Weighted clusters for the spin-1/2 XXZ model on the kagome lattice with centred hexagons, J = (0.4, 1), Δ = 2

Spins 1/2 sit on the infinite kagome lattice with centred hexagons. Its 2D cell has four sites (A1 to A3, B), and A2(0,1) is A2 shifted by (0,1) cells. Each cell's twelve bonds form two symmetry classes:
class 1, J₁ = 0.4: A1–A2, A1–A2(0,1), A1–A3, A1–A3(−1,1), A2–A3, A2–A3(−1,0) (making a connected net)
class 2, J₂ = 1: A1–B, A1–B(−1,0), A2–B(−1,0), A2–B(0,−1), A3–B, A3–B(0,−1) (spokes, making a connected net)
H = Σ J (SˣᵢSˣⱼ + SʸᵢSʸⱼ + Δ SᶻᵢSᶻⱼ) counts each bond once, with Δ = 2 and ħ = 1. Bound the ground-state energy per site, e.

Bounds are rounded outwards (lower ones down, upper ones up). Gaps and percentages come from the printed numbers.

Let t₁, t₂ be the means of ⟨SˣSˣ + SʸSʸ⟩ over each class and z₁, z₂ those of ⟨SᶻSᶻ⟩ over each class. Then e = 0.6 t₁ + 1.5 t₂ + 1.2 z₁ + 3z₂. One bond splits by its total Sᶻ, with levels −0.4, 0, 0.2 in class 1; −1, 0, 0.5 in class 2. Term by term, e ≥ −(3/2) × 0.4 − (3/2) × 1 = −2.1000.

Any state bounds e from above. These repeat a unit along the given cell vectors, perhaps with commuting or disjoint gates on top, so that interval arithmetic can evaluate them on the infinite lattice.
optimized unit | repeated by | e ≤
16 unentangled spins | (2,−2) (1,1) | −0.4509
four spins with 12 commuting gates exp(−iθSᶻSᶻ), one a bond, in local axes | (1,0) (0,1) | −0.5226
one 16-site cluster | (2,−2) (1,1) | −0.5101
one 16-site cluster joined by three 4-site gates | (2,−2) (1,1) | −0.5313

For Anderson's cluster bound, spread one cell's total couplings, 2.4 for t₁, 6 for t₂, 4.8 for z₁ and 12 for z₂, over the matching terms in a cluster, to make an operator W. Averaged over its symmetry copies, ⟨W⟩ = 4e in the ground state, so e ≥ λ/4 for its lowest eigenvalue λ. The weights can be tuned, and other terms added with weights that cancel over equivalent places, since neither changes that average. These are six of 50 clusters tried with tuned weights, each the best trade-off of bound and simplicity in its size range, except V, picked as a weaker contrast:
I, B with four of its six neighbours: B, A2(1,0), A3(0,1), A3, A2(0,1)
II, B with its six neighbours: B, A1, A3, A1(1,0), A2(1,0), A2(0,1), A3(0,1)
III, B with its six neighbours and two further sites: B, A1, A3, A2(0,1), A1(1,0), A2(1,0), A3(0,1), A1(0,1), A1(1,−1)
IV, a class-2 bond with its eight neighbours and two further sites: A1, B, A1(1,0), B(−1,0), A3, A2(0,1), A2, A3(−1,1), A2(1,0), A3(0,1), B(0,−1), B(−1,1)
V, a class-1 triangle with its nine neighbours: A1, A2, A3, B, B(−1,0), B(0,−1), A1(0,−1), A2(1,0), A2(0,1), A3(−1,0), A1(1,−1), A3(−1,1)
VI, a class-2 bond with its eight neighbours and four further sites: A1, B, A1(1,0), B(−1,0), A3, A2(0,1), A2, A3(−1,1), A2(1,0), A3(0,1), B(0,−1), B(−1,1), A3(−1,0), A2(−1,1)

The table has certified lower bounds on e, with the number of free weights in brackets. The gap is from a row's best bound to the best trial state's energy, relative to that energy's magnitude, 0.5313.
cluster | sites | bonds by class | equal weights | tuned weights | added pair terms | added four-site terms | gap | seconds
I | 5 | 2+4 | −0.7006 | none free | none free | none free | 32% | <0.1
II | 7 | 6+6 | −0.6198 | none free | none free | none free | 17% | 0.1
III | 9 | 10+6 | −0.7813 | −0.5983 (6) | −0.5981 (10) | −0.5974 (71) | 12% | 2
IV | 12 | 10+13 | −0.7150 | −0.5880 (22) | −0.5843 (54) | not run | 10% | 11
V | 12 | 12+12 | −0.7361 | −0.6293 (6) | −0.6292 (8) | not run | 18% | 2
VI | 14 | 12+15 | −0.6867 | −0.5827 (26) | −0.5774 (74) | not run | 8.7% | 35
On VI, tuned weights close 67% of the gap from −0.6867 and added pair terms 3.4%. The 9 sites of III beat the 12 of V by 0.0318.

Number the sites of III from 1 to 9. Each row's terms share its weight evenly.
for | terms | equal weight | mean in a ground state of that W | tuned weight
t₁ | 2–3, 2–4, 5–6, 5–7 | 0.96 | 0.010 | 1.18
t₁ | 3–6, 4–7 | 0.48 | 0.033 | 0.75
t₁ | 3–9, 4–8, 6–9, 7–8 | 0.96 | −0.153 | 0.47
t₂ | 1–2, 1–5 | 2 | −0.097 | 2
t₂ | 1–3, 1–4, 1–6, 1–7 | 4 | −0.095 | 4
z₁ | 2–3, 2–4, 5–6, 5–7 | 1.92 | 0.228 | 2.85
z₁ | 3–6, 4–7 | 0.96 | 0.217 | 1.62
z₁ | 3–9, 4–8, 6–9, 7–8 | 1.92 | −0.233 | 0.33
z₂ | 1–2, 1–5 | 4 | −0.225 | 3.92
z₂ | 1–3, 1–4, 1–6, 1–7 | 8 | −0.216 | 8.08
Equal weights let z₁ be −0.233 on 3–9 but 0.228 on the equivalent 2–3. Tuning gives these two terms the weights 0.083 and 0.71, and both means become −0.074 in a mixture of the tuned W's lowest states. For total Sᶻ = 1/2, 3/2, 5/2, 7/2, 9/2, W's lowest levels are −2.3933, −2.3451, −2.2444, −2.1088, 4.2000. With these rounded weights, interval Cholesky factorization proves W ≥ −2.3934, so e ≥ −0.5984. The table's −0.5983 comes from a separate certificate, with the weights tuned to seven decimals.

The best lower bound is the table's entry for VI with added pair terms, whose certificate isn't printed. So −0.5774 ≤ e ≤ −0.5313, which is 0.0804 to 0.1265 below the unentangled state's −0.4509. Diagonalizing 16 sites with periods (2,−2) (1,1) gives an uncertified −0.5606.
uncertified mean | optimum of cluster VI | best trial state | difference × coefficient in e
t₁ | −0.0989 | −0.0384 | 0.0363
t₂ | −0.1309 | −0.1063 | 0.0369
z₁ | −0.0576 | 0.0933 | 0.1811
z₂ | −0.0842 | −0.1536 | −0.2082
The last column adds up to 0.0461, which is cluster VI's gap.

Retuning cluster IV, without added terms, at other values of Δ gives these bounds, beside its uncertified means:
Δ | e ≥ | t₁ | t₂ | z₁ | z₂
0.5 | −0.3657 | −0.13 | −0.15 | −0.05 | −0.06
1 | −0.4338 | −0.13 | −0.14 | −0.06 | −0.07
1.5 | −0.5089 | −0.12 | −0.14 | −0.07 | −0.08
2.5 | −0.6695 | −0.11 | −0.13 | −0.07 | −0.08
3 | −0.7531 | −0.10 | −0.12 | −0.06 | −0.09
4 | −0.9415 | −0.002 | −0.06 | 0.24 | −0.24
Used as a trial state at another Δ, the original ground state has energy e + (0.6 z₁ + 1.5 z₂)(Δ − 2), which can't be below that row's bound. Since e ≤ −0.5313, Δ = 4 gives 0.6 z₁ + 1.5 z₂ ≥ (−0.9415 + 0.5313)/2 ≥ −0.206 and Δ = 0.5 gives 0.6 z₁ + 1.5 z₂ ≤ (−0.3657 + 0.5313)/(−1.5) ≤ −0.110.